Magnetization steps of spins 1 on a closed ladder of 4 rungs with crossed diagonals

All 8 sites have spin s = 1. H = Σ J Sᵢ·Sⱼ over 20 bonds:
J = 1 on the path 1–2–…–8, 1–4, 1–5, 1–6, 1–8, 2–5, 2–6, 2–7, 3–6, 3–7, 3–8, 4–7, 4–8, 5–8
Bound the lowest energy E(S) of each total spin. With M the total Sᶻ, which M are provably the ground state's in H − hM?

Bounds on E(S) are rounded outwards (lower ones down, upper ones up). Gaps, steps and percentages come from the printed numbers.

The polarized state has E(8) = 20×1 = 20. A magnon Σ uᵢS⁻ᵢ lowers this by ε if εuᵢ = Σⱼ J sⱼ(uᵢ − uⱼ). Here Σⱼ J sⱼ is 5 on every site, which leads to ε(ε − 4)²(ε − 6)⁴(ε − 8) = 0. The largest ε is 8. With each spin split into 2s spins 1/2, magnons are bosons whose hard cores and SᶻSᶻ repulsion (J > 0) only raise the energy, so E(8 − k) ≥ 20 − 8k, and ε is the saturation field. A mode with this ε has u = 1 on {1,3,5,7} and −1 on {2,4,6,8}.

For S = 1, split H − 1.5M into solvable pieces, whose minima add up to a lower bound. S(A) sums the spins on the sites A, and a ⊗ b → c gives the sizes of two spins and of their sum. M′ is a piece's own M:
  0.25 S(1,2,5,6)² − 0.5M′ is least at spin 0: 0.25×0 − 0.5×0 = 0; likewise S(1,4,5,8)², S(2,3,6,7)² and S(3,4,7,8)²
  0.5 S(1,3,5,7)·S(2,4,6,8) − 0.5M′ is least at 4 ⊗ 4 → 0: 0.5×(−20) − 0.5×0 = −10
Bonds in several pieces get their full J: 2×0.5 = 1 on 1–2, 1–5 (and bonds equivalent by symmetry). The pieces' fields total 3×0.5 = 1.5 on every site. Subtract the squares' s(s+1) terms, 8. The sum is −10 − 8 = −18, so at M = S, E(S) ≥ −18 + 1.5S.

A moment bound minimizes ⟨H⟩ requiring only ⟨O†O⟩ ≥ 0 for spin polynomials O of a given degree (at degree 3, scalars and vectors on connected sites), and that S² acts as S(S+1) in the moments used. From degree 2 it also uses two facts about a sector's lowest state: ⟨[H, Sᵢ·Sⱼ×Sₖ]⟩ = 0, and ⟨[O, [H, O]]⟩ ≥ 0 for O = Σ c Sᵢ·Sⱼ. At S = 1 the sizes are 3 (<0.1 s), 22 (<0.1 s) and 89 (0.1 s) moments. Certified bounds on E(S), with the pieces retuned for each S:
S | multiplets | magnons ≥ | pieces ≥ | degree 1 ≥ | degree 2 ≥ | degree 3 ≥ | trial ≤
7 | 7 | 12.000 | 12.000 | 3.999 | 11.999 | 11.999 | 12.000
6 | 28 | 4.000 | 4.500 | −3.001 | 4.999 | 4.999 | 5.001
5 | 76 | −4.000 | −1.500 | −9.001 | −1.001 | −1.001 | −0.999
4 | 154 | −12.000 | −7.000 | −14.001 | −6.001 | −6.001 | −5.999
3 | 238 | −20.000 | −11.000 | −18.001 | −10.001 | −10.001 | −9.999
2 | 280 | −28.000 | −14.500 | −21.001 | −13.001 | −13.001 | −12.999
1 | 232 | −36.000 | −16.500 | −23.001 | −15.001 | −15.001 | −14.999
0 | 91 | −44.000 | −18.000 | −24.001 | −16.001 | −16.001 | −15.999

Relative to the spectrum's width, about 20 + 15.999 = 35.999, the worst gaps to the trial energies are 78% for magnons (at S = 0), 5.6% for pieces (at S = 0), 22% for degree 1 (at S = 0), mere rounding for degree 2 and mere rounding for degree 3.

M = S is lowest wherever its trial energy − hS is below the lower bound − hS′ of every other spin S′. That proves these steps below saturation:
  M = 0 between h = 0 and −15.001 + 15.999 = 0.998
  M = 1 between h = −14.999 + 16.001 = 1.002 and −13.001 + 14.999 = 1.998
  M = 2 between h = −12.999 + 15.001 = 2.002 and −10.001 + 12.999 = 2.998
  M = 3 between h = −9.999 + 13.001 = 3.002 and −6.001 + 9.999 = 3.998
  M = 4 between h = −5.999 + 10.001 = 4.002 and −1.001 + 5.999 = 4.998
  M = 5 between h = −0.999 + 6.001 = 5.002 and 4.999 + 0.999 = 5.998
  M = 6 between h = 5.001 + 1.001 = 6.002 and 12 − 5.001 = 6.999
  M = 7 between h = 12 − 4.999 = 7.001 and 20 − 12 = 8
The widest of these, at 7/8 of the full M, spans 12% of the saturation field.